The zero-point energy of springs on an infinite ladder with crossed diagonals

Each site has a position x and a momentum p = −i∂/∂x. H is the sum of h over all shifts of the site numbers by multiples of 2. Enclose the ground-state energy per cell, e₀, for
  (a) 2h = p₁² + p₂² + x₁² + x₂² + 4(x₁ − x₂)² + 2(x₁ − x₃)² + (x₁ − x₄)² + (x₂ − x₃)² + 2(x₂ − x₄)²
  (b) 2h = p₁² + p₂² + x₁² + x₂² + (x₁ − x₂)² + 2(x₁ − x₃)² + 4(x₁ − x₄)² + (x₂ − x₃)² + (x₂ − x₄)²

Bounds are rounded outwards (lower ones down, upper ones up), and the rounded matrix W has its diagonal lowered where the proof needs it. Percentages come from the rounded numbers as printed.

(a) The potential is xᵀKx/2, with K = {K₁₁ = 11, K₁₂ = −4, K₁₃ = −2, K₁₄ = −1, K₂₂ = 11, K₂₃ = −1, K₂₄ = −2}, symmetric and periodic, with traces taken per cell. Dropping the springs gives e₀ ≥ 1, and a product of Gaussians gives e₀ ≤ ½Σ√Kᵢᵢ = √11 ≤ 3.3167. The exact answer is ½ tr √K, so let W be a rounded, symmetric √K. With A = ∇ + Wx and R = K − W², 2H = A†·A + ΣWᵢᵢ + xᵀRx. If R is diagonally dominant then R ⪰ 0, and ½ tr W is a lower bound. The energy of the state exp(−xᵀWx/2) exceeds that by ¼ tr(RW⁻¹), which is at most (tr R)/(4w) if W ⪰ w > 0.

Take W = {W₁₁ = 2.8, W₁₂ = −0.7, W₁₃ = −0.4, W₁₄ = −0.2, W₂₂ = 2.8, W₂₃ = −0.2, W₂₄ = −0.4}.
Then R = {R₁₁ = 2.27, R₁₂ = −0.4, R₁₃ = −0.04, R₁₄ = −0.44, R₁₅ = −0.2, R₁₆ = −0.16, R₂₂ = 2.27, R₂₃ = −0.44, R₂₄ = −0.04, R₂₅ = −0.16, R₂₆ = −0.2}, whose diagonal dominates by 0.19, 0.19. So e₀ ≥ 2.8. Gershgorin's discs give w = 0.9, and e₀ ≤ 2.8 + 4.54/(4·0.9) = 731/180 ≤ 4.0612, which does not improve on the earlier upper bound.

Keeping only the entries with |i − j| ≤ 6, take W = {W₁₁ = 2.96, W₁₂ = −0.68, W₁₃ = −0.38, W₁₄ = −0.24, W₁₅ = −0.04, W₁₆ = −0.04, W₁₇ = −0.02, W₂₂ = 2.96, W₂₃ = −0.24, W₂₄ = −0.38, W₂₅ = −0.04, W₂₆ = −0.04, W₂₇ = −0.02, W₂₈ = −0.02}.
Then R = {R₁₁ = 1.3644, R₁₂ = −0.3464, R₁₃ = −0.1288, R₁₄ = −0.1472, R₁₅ = −0.0396, R₁₆ = −0.0096, R₁₇ = 0.0552, R₁₈ = −0.0768, R₁₉ = −0.0232, R₁,₁₀ = −0.0128, R₁,₁₁ = −0.0024, R₁,₁₂ = −0.0016, R₁,₁₃ = −0.0004, R₂₂ = 1.3644, R₂₃ = −0.1488, R₂₄ = −0.1288, R₂₅ = −0.0248, R₂₆ = −0.0396, R₂₇ = 0.0416, R₂₈ = 0.0552, R₂₉ = −0.028, R₂,₁₀ = −0.0232, R₂,₁₁ = −0.0032, R₂,₁₂ = −0.0024, R₂,₁₃ = −0.0008, R₂,₁₄ = −0.0004}, whose diagonal dominates by 0.0236, 0.0236. So e₀ ≥ 2.96. Gershgorin's discs give w = 0.82, and e₀ ≤ 2.96 + 2.7288/(4·0.82) ≤ 3.7920, which does not improve on the earlier upper bound.

Hence 2.96 ≤ e₀ ≤ 3.3167, a gap of 15% of the upper bound on what the springs add (3.3167 − 1 = 2.3167). Numerically (uncertified) e₀ ≈ 3.1799, so the lower bound has 62% of the slack.

(b) Now K = {K₁₁ = 11, K₁₂ = −1, K₁₃ = −2, K₁₄ = −4, K₂₂ = 9, K₂₃ = −1, K₂₄ = −1}. Without springs, e₀ ≥ 1, and a product of Gaussians gives e₀ ≤ ½Σ√Kᵢᵢ = 3/2 + √11/2 ≤ 3.1584.

Keeping only the diagonal and the bonds, take W = {W₁₁ = 2.8, W₁₂ = −0.3, W₁₃ = −0.4, W₁₄ = −0.7, W₂₂ = 2.4, W₂₃ = −0.2, W₂₄ = −0.2}.
Then R = {R₁₁ = 2.22, R₁₂ = 0.02, R₁₃ = −0.03, R₁₄ = −0.54, R₁₅ = −0.3, R₁₆ = −0.42, R₂₂ = 2.54, R₂₃ = −0.14, R₂₄ = −0.31, R₂₅ = −0.12, R₂₆ = −0.18}, whose diagonal dominates by 0.32, 0.32. So e₀ ≥ 2.6. Gershgorin's discs give w = 0.8, and e₀ ≤ 2.6 + 4.76/(4·0.8) = 4.0875, which does not improve on the earlier upper bound.

Keeping only the entries with |i − j| ≤ 6, take W = {W₁₁ = 2.94, W₁₂ = −0.26, W₁₃ = −0.36, W₁₄ = −0.7, W₁₅ = −0.06, W₁₆ = −0.08, W₁₇ = −0.02, W₂₂ = 2.64, W₂₃ = −0.2, W₂₄ = −0.22, W₂₅ = −0.02, W₂₆ = −0.04, W₂₈ = −0.02}.
Then R = {R₁₁ = 1.4848, R₁₂ = −0.0812, R₁₃ = −0.2228, R₁₄ = −0.312, R₁₅ = 0.0428, R₁₆ = 0.0064, R₁₇ = 0.0444, R₁₈ = −0.1268, R₁₉ = −0.0196, R₁,₁₀ = −0.036, R₁,₁₁ = −0.0024, R₁,₁₂ = −0.0032, R₁,₁₃ = −0.0004, R₂₂ = 1.3252, R₂₃ = −0.1196, R₂₄ = −0.1516, R₂₅ = −0.0584, R₂₆ = −0.012, R₂₇ = −0.042, R₂₈ = 0.058, R₂₉ = −0.01, R₂,₁₀ = −0.012, R₂,₁₁ = −0.0008, R₂,₁₂ = −0.0016, R₂,₁₄ = −0.0004}, whose diagonal dominates by 0.0236, 0.0576. So e₀ ≥ 2.79. Gershgorin's discs give w = 0.8, and e₀ ≤ 2.79 + 2.81/(4·0.8) = 5869/1600 ≤ 3.6682, which does not improve on the earlier upper bound.

Hence 2.79 ≤ e₀ ≤ 3.1584, a gap of 17% of the upper bound on what the springs add (3.1584 − 1 = 2.1584). Numerically e₀ ≈ 3.0314, so the lower bound has 66% of the slack.